Quantum bond vibrations in a C₂₆H₁₆ skeleton with six six-membered rings

In a Su–Schrieffer–Heeger model without Coulomb terms, 26 π electrons in all, each of spin ½, move on 26 carbon atoms, bonded along 1–2–3–4–5–6–7–8–9–10–1, 3–8, 4–26–25–24–23–5, 6–14–15–16–17–18–19–20–21–22–17, 7–11–12–13–14, 13–18. The one-electron matrix h has −t on each of the 31 bonds, and each t is the coordinate of its own untruncated oscillator, with the potential (t − 1)²/κ and the quantum ω. In units of an unstrained bond's hopping, κ = 0.6 and ω = 0.2. Enclose the ground energy E, counted from the free oscillators' zero-point energy.

Bounds are rounded outwards (lower ones down, upper ones up), and both terms of a bond's energy are rounded so as to lower it. The tables' gaps come from the printed numbers.

At t = 1, det(x + h) = (x − 1)²(x + 1)²(x²² − 29x²⁰ + 360x¹⁸ − 2515x¹⁶ + 10934x¹⁴ − 30874x¹² + 57323x¹⁰ − 69250x⁸ + 52627x⁶ − 23611x⁴ + 5587x² − 529). The occupied Hückel levels are −2.591, −2.345, −1.973, −1.942, −1.545, −1.453, −1.310, −1.272, −1.000, −1.000, −0.773, −0.637, −0.536, which before rounding give −36.755. A Lewis structure that doubles 1–10, 2–3, 4–26, 5–23, 6–14, 7–11, 8–9, 12–13, 15–16, 17–22, 18–19, 20–21, 24–25, at t = 1.6, gives E ≤ −13·2.6 = −33.8.

At any geometry the electrons' energy is at least −tr|X|, with X = h − μ, and tr|X| ≤ tr(A + XA⁻¹X)/2 for every matrix A > 0. That is quadratic in the t's, so H lies above a set of softened harmonic oscillators. For μ = 0 and a diagonal A, each atom adds −A/2. A bond gains −ct², with c the mean of 1/A on its two atoms, and its ground energy is −c/(1 − κc) + (ω/2)(√(1 − κc) − 1).
A = 2.2, as in McClelland's bound, gives E ≥ −26·1.1 − 31(0.625 + 0.0148) = −48.4338. Better, take A = 2 on the 16 atoms with two bonds and 2.4 on the ten atoms with three bonds:
eleven bonds of type 2–2: c = 1/2, 1 − κc = 7/10, energy −0.7143 − 0.0164
ten bonds of type 2–3: c = 11/24, 1 − κc = 29/40, energy −0.6322 − 0.0149
ten bonds of type 3–3: c = 5/12, 1 − κc = 3/4, energy −0.5556 − 0.0134
So E ≥ −(16·2 + 10·2.4)/2 − 11·0.7307 − 10·0.6471 − 10·0.569 = −48.1987.

From above, relaxing the bonds to t = 1 + κp, with p the bond order, moves the levels to −3.44, −3.15, −2.71, −2.65, −2.14, −1.96, −1.77, −1.71, −1.40, −1.36, −1.09, −0.90, −0.80, at an elastic cost of 6.710. From the unrounded levels, that determinant gives E ≤ −43.447, and mixing in states with one phonon and one electron–hole pair gives E ≤ −43.608 (70 ms). The unrounded levels' HOMO–LUMO gap goes from 1.073 to 1.591. The tables give upper minus lower bound relative to the upper bound's gain over Hückel, here 6.853. The choice A = |X|, with μ at the Fermi level, makes the inequality exact at one geometry. At the relaxed one its diagonal is 1.85, 1.81, 2.10, 2.10, 2.11, 2.05, 2.09, 2.10, 1.81, 1.85, 1.81, 1.81, 2.09, 2.10, 1.81, 1.79, 2.14, 2.10, 1.81, 1.85, 1.86, 1.80, 1.81, 1.86, 1.85, 1.81. The first two rows are worked above, and each later bound is a separate certificate with a full matrix A.
A | E ≥ | gap
a number | −48.4338 | 70%
by number of bonds | −48.1987 | 67%
|X| with every t ≈ 1.36 | −44.187 | 8.4%
|X| at the relaxed geometry | −44.103 | 7.2%
optimized (20 ms) | −44.093 | 7.1%

At the relaxed geometry the comparison potential touches the true one and is convex, so for classical nuclei that geometry is the global minimum (to 10⁻⁶ in energy). The optimized A leaves frequencies of 0.73 to 0.87 times ω. Against the determinant it loses 0.646, 1.4% of that in the potential's minimum and 98.6% in zero-point energy, while the phonon admixture gains 0.161. Uncertified:
bonds | Hückel p | relaxed t | mean t in the lower bound
1–2, 9–10, 25–26 | 0.69 | 1.42 | 1.41
1–10, 24–25 | 0.63 | 1.37 | 1.37
2–3, 4–26 | 0.60 | 1.36 | 1.36
3–4 | 0.43 | 1.24 | 1.24
3–8, 4–5 | 0.56 | 1.35 | 1.34
5–6 | 0.45 | 1.25 | 1.25
5–23 | 0.59 | 1.36 | 1.35
6–7 | 0.59 | 1.37 | 1.36
6–14 | 0.52 | 1.31 | 1.31
7–8 | 0.44 | 1.24 | 1.25
7–11, 12–13 | 0.57 | 1.33 | 1.33
8–9 | 0.60 | 1.36 | 1.35
11–12 | 0.72 | 1.44 | 1.44
13–14 | 0.55 | 1.35 | 1.34
13–18 | 0.47 | 1.27 | 1.27
14–15 | 0.52 | 1.29 | 1.30
15–16 | 0.76 | 1.48 | 1.46
16–17 | 0.51 | 1.29 | 1.29
17–18 | 0.54 | 1.34 | 1.33
17–22 | 0.57 | 1.34 | 1.34
18–19 | 0.59 | 1.35 | 1.34
19–20 | 0.70 | 1.43 | 1.42
20–21 | 0.62 | 1.36 | 1.36
21–22 | 0.71 | 1.43 | 1.43
23–24 | 0.69 | 1.42 | 1.42

one change | range of relaxed t | E ≥, relaxed A | E ≥, optimized A | E ≤ | gap
ω = 0.03 | as above | −43.546 | −43.546 | −43.473 | 1.1%
ω = 0.3 | as above | −44.430 | −44.409 | −43.678 | 11%
ω = 0.5 | as above | −45.085 | −45.028 | −43.800 | 17%
ω = 1 | as above | −46.723 | −46.515 | −44.043 | 34%
κ = 0.1 | 1.04 to 1.08 | −37.998 | −37.997 | −37.903 | 8.2%
κ = 0.2 | 1.08 to 1.15 | −39.231 | −39.230 | −39.048 | 7.9%
κ = 0.3 | 1.13 to 1.23 | −40.458 | −40.454 | −40.190 | 7.7%
κ = 1.2 | 1.45 to 1.99 | −51.296 | −51.273 | −50.430 | 6.2%
κ = 1.5 | 1.54 to 2.26 | −54.867 | −54.836 | −53.842 | 5.8%